Anticommuting sets for a compass model in a field on two triangles that share a side

Each site has a spin ½ with Pauli matrices X, Y, Z, and a string is a product of these. Enclose the lowest eigenvalue E₀ of
  (a) H = X₁X₂ − 3Z₁Z₃ + Y₂Y₃ − 3Z₂Z₄ + X₃X₄ − X₁ − 2X₂ − 2X₃ − X₄ − Z₁ − 2Z₂ − 2Z₃ − Z₄
  (b) H = −2Y₁Y₂ − 2X₁X₃ − Z₂Z₃ − 2X₂X₄ − 2Y₃Y₄ − Z₁ − Z₂ − Z₃ − Z₄

Bounds are rounded outwards (lower ones down, upper ones up). Percentages come from the rounded numbers as printed.

(a) Giving each term its own lowest eigenvalue, E₀ ≥ −21. These terms anticommute:
  X₁X₂ with Z₁Z₃, Y₂Y₃, Z₂Z₄, Z₁, Z₂
  Z₁Z₃ with Y₂Y₃, X₃X₄, X₁, X₃
  Y₂Y₃ with Z₂Z₄, X₃X₄, X₂, X₃, Z₂, Z₃
  Z₂Z₄ with X₃X₄, X₂, X₄
  X₃X₄ with Z₃, Z₄
  X₁ with Z₁
  X₂ with Z₂
  X₃ with Z₃
  X₄ with Z₄
A sum Σ aP of mutually anticommuting strings squares to Σ a², so it is at least −√(Σ a²). Splitting the terms into such groups,
  −X₁ − Z₁ ≥ −√(1 + 1) = −√2
  −2X₂ + Y₂Y₃ − 3Z₂Z₄ ≥ −√(4 + 1 + 9) = −√14
  X₁X₂ − 2Z₂ ≥ −√(1 + 4) = −√5
  −2X₃ − 3Z₁Z₃ ≥ −√(4 + 9) = −√13
  −2Z₃ + X₃X₄ ≥ −√(4 + 1) = −√5
  −X₄ − Z₄ ≥ −√(1 + 1) = −√2
and E₀ ≥ −2√2 − 2√5 − √13 − √14 ≥ −14.6478.

Putting a = ⟨P⟩ gives Σ⟨P⟩² ≤ 1 on any such set. These inequalities can be added with weights, even where the sets overlap. The weighted sets
  2 × {X₁, Z₁}
  1 × {Z₁Z₃, X₁}
  3 × {X₁X₂, Z₁Z₃, Y₂Y₃}
  2 × {Z₁Z₃, Y₂Y₃, X₃}
  4 × {Y₂Y₃, X₂, Z₂}
  4 × {Y₂Y₃, X₃, Z₃}
  2 × {X₄, Z₄}
  2 × {Y₂Y₃, Z₂Z₄, X₂}
  3 × {Y₂Y₃, Z₂Z₄, X₃X₄}
  1 × {Z₂Z₄, X₄}
add up to 3⟨X₁X₂⟩² + 6⟨Z₁Z₃⟩² + 18⟨Y₂Y₃⟩² + 6⟨Z₂Z₄⟩² + 3⟨X₃X₄⟩² + 3⟨X₁⟩² + 6⟨X₂⟩² + 6⟨X₃⟩² + 3⟨X₄⟩² + 2⟨Z₁⟩² + 4⟨Z₂⟩² + 4⟨Z₃⟩² + 2⟨Z₄⟩² ≤ 24. By Cauchy–Schwarz, with each squared coupling divided by its coefficient in that sum,
  ⟨H⟩² ≤ 24·(1/3 + 9/6 + 1/18 + 9/6 + 1/3 + 1/3 + 4/6 + 4/6 + 1/3 + 1/2 + 4/4 + 4/4 + 1/2) = 628/3,
so E₀ ≥ −14.4684.

For an upper bound, take these blocks side by side (unnormalized, with Z = 1 on ↑):
  5|↑↑⟩ + |↑↓⟩ on sites 1 and 3, with ⟨X₁⟩ = ⟨Y₃⟩ = 0, ⟨Z₁⟩ = 1, ⟨X₃⟩ = 5/13, ⟨Z₃⟩ = ⟨Z₁Z₃⟩ = 12/13
  5|↑↑⟩ + |↓↑⟩ on sites 2 and 4, with ⟨X₂⟩ = 5/13, ⟨Y₂⟩ = ⟨X₄⟩ = 0, ⟨Z₂⟩ = ⟨Z₂Z₄⟩ = 12/13, ⟨Z₄⟩ = 1
A term's mean is the product of its parts' means in the blocks. This gives ⟨H⟩ = −3·(12/13) − 3·(12/13) − 2·(5/13) − 2·(5/13) − 1 − 2·(12/13) − 2·(12/13) − 1 = −166/13 ≤ −12.7692.

Hence −14.4684 ≤ E₀ ≤ −12.7692, a gap of 13% of the trial energy's depth below the spectrum's mean (at 0). Numerically (uncertified) E₀ ≈ −13.0251, so the lower bound has 85% of the slack. In the numerical ground state the sets have Σ⟨P⟩² ≈ 0.99, 0.87, 0.84, 0.96, 0.99, 0.99, 0.99, 0.96, 0.84, 0.87. Equality in the bound would need, among other things, ⟨X₁X₂⟩ ≈ −0.55, ⟨X₃X₄⟩ ≈ −0.55 and ⟨X₂⟩ ≈ 0.55, where that state has −0.03, −0.03 and 0.34.

(b) Term by term, E₀ ≥ −13. These terms anticommute:
  Y₁Y₂ with X₁X₃, Z₂Z₃, X₂X₄, Z₁, Z₂
  X₁X₃ with Z₂Z₃, Y₃Y₄, Z₁, Z₃
  Z₂Z₃ with X₂X₄, Y₃Y₄
  X₂X₄ with Y₃Y₄, Z₂, Z₄
  Y₃Y₄ with Z₃, Z₄
Grouping the terms,
  −2Y₁Y₂ − 2X₁X₃ − Z₂Z₃ ≥ −√(4 + 4 + 1) = −3
  −2X₂X₄ − Z₄ − 2Y₃Y₄ ≥ −√(4 + 1 + 4) = −3
  −Z₁ − Z₂ − Z₃ ≥ −3 (term by term)
and E₀ ≥ −9.

The weighted sets
  2 × {Y₁Y₂, X₁X₃, Z₁}
  1 × {Y₁Y₂, Z₂Z₃, X₂X₄}
  2 × {Y₁Y₂, X₂X₄, Z₂}
  1 × {X₁X₃, Z₂Z₃, Y₃Y₄}
  2 × {X₁X₃, Y₃Y₄, Z₃}
  2 × {X₂X₄, Y₃Y₄, Z₄}
add up to 5⟨Y₁Y₂⟩² + 5⟨X₁X₃⟩² + 2⟨Z₂Z₃⟩² + 5⟨X₂X₄⟩² + 5⟨Y₃Y₄⟩² + 2⟨Z₁⟩² + 2⟨Z₂⟩² + 2⟨Z₃⟩² + 2⟨Z₄⟩² ≤ 10. By Cauchy–Schwarz,
  ⟨H⟩² ≤ 10·(4/5 + 4/5 + 1/2 + 4/5 + 4/5 + 1/2 + 1/2 + 1/2 + 1/2) = 57,
so E₀ ≥ −√57 ≥ −7.5499.

For an upper bound, start from the state with Z₁ = Z₂ = Z₃ = Z₄ = 1. With c = cos θ and s = sin θ, U = exp(iθG/2) has U†PU = cP + i·sPG if P anticommutes with G. Apply U in turn for
  G = X₃Y₄, c₁ = 4/5, s₁ = 3/5
  G = X₁Y₂, c₂ = 4/5, s₂ = 3/5
  G = X₁Y₃, c₃ = 12/13, s₃ = −5/13
  G = X₂Y₄, c₄ = 4/5, s₄ = −3/5
Only products of the fixed strings have nonzero means in the starting state, so ⟨Y₁Y₂⟩ = s₂c₃c₄ + s₁s₃s₄ = 189/325, ⟨X₁X₃⟩ = −c₁s₃ = 4/13, ⟨Z₂Z₃⟩ = c₁c₂c₃c₄ = 768/1625, ⟨X₂X₄⟩ = −c₁s₄ = 12/25, ⟨Y₃Y₄⟩ = s₁ = 3/5, ⟨Z₁⟩ = c₂c₃ = 48/65, ⟨Z₂⟩ = c₂c₄ = 16/25, ⟨Z₃⟩ = c₁c₃ = 48/65, ⟨Z₄⟩ = c₁c₄ = 16/25. This gives ⟨H⟩ = −2·(189/325) − 2·(4/13) − 768/1625 − 2·(12/25) − 2·(3/5) − 48/65 − 16/25 − 48/65 − 16/25 = −7.168.

Hence −7.5499 ≤ E₀ ≤ −7.168, a gap of 5.3% of the trial energy's depth below the spectrum's mean (at 0). Numerically E₀ ≈ −7.3511, so the lower bound has 52% of the slack. In the ground state the sets have Σ⟨P⟩² ≈ 0.99, 0.79, 0.99, 0.79, 0.99, 0.99. Equality in the bound would need, among other things, ⟨Z₂Z₃⟩ ≈ 0.66, where that state has 0.51.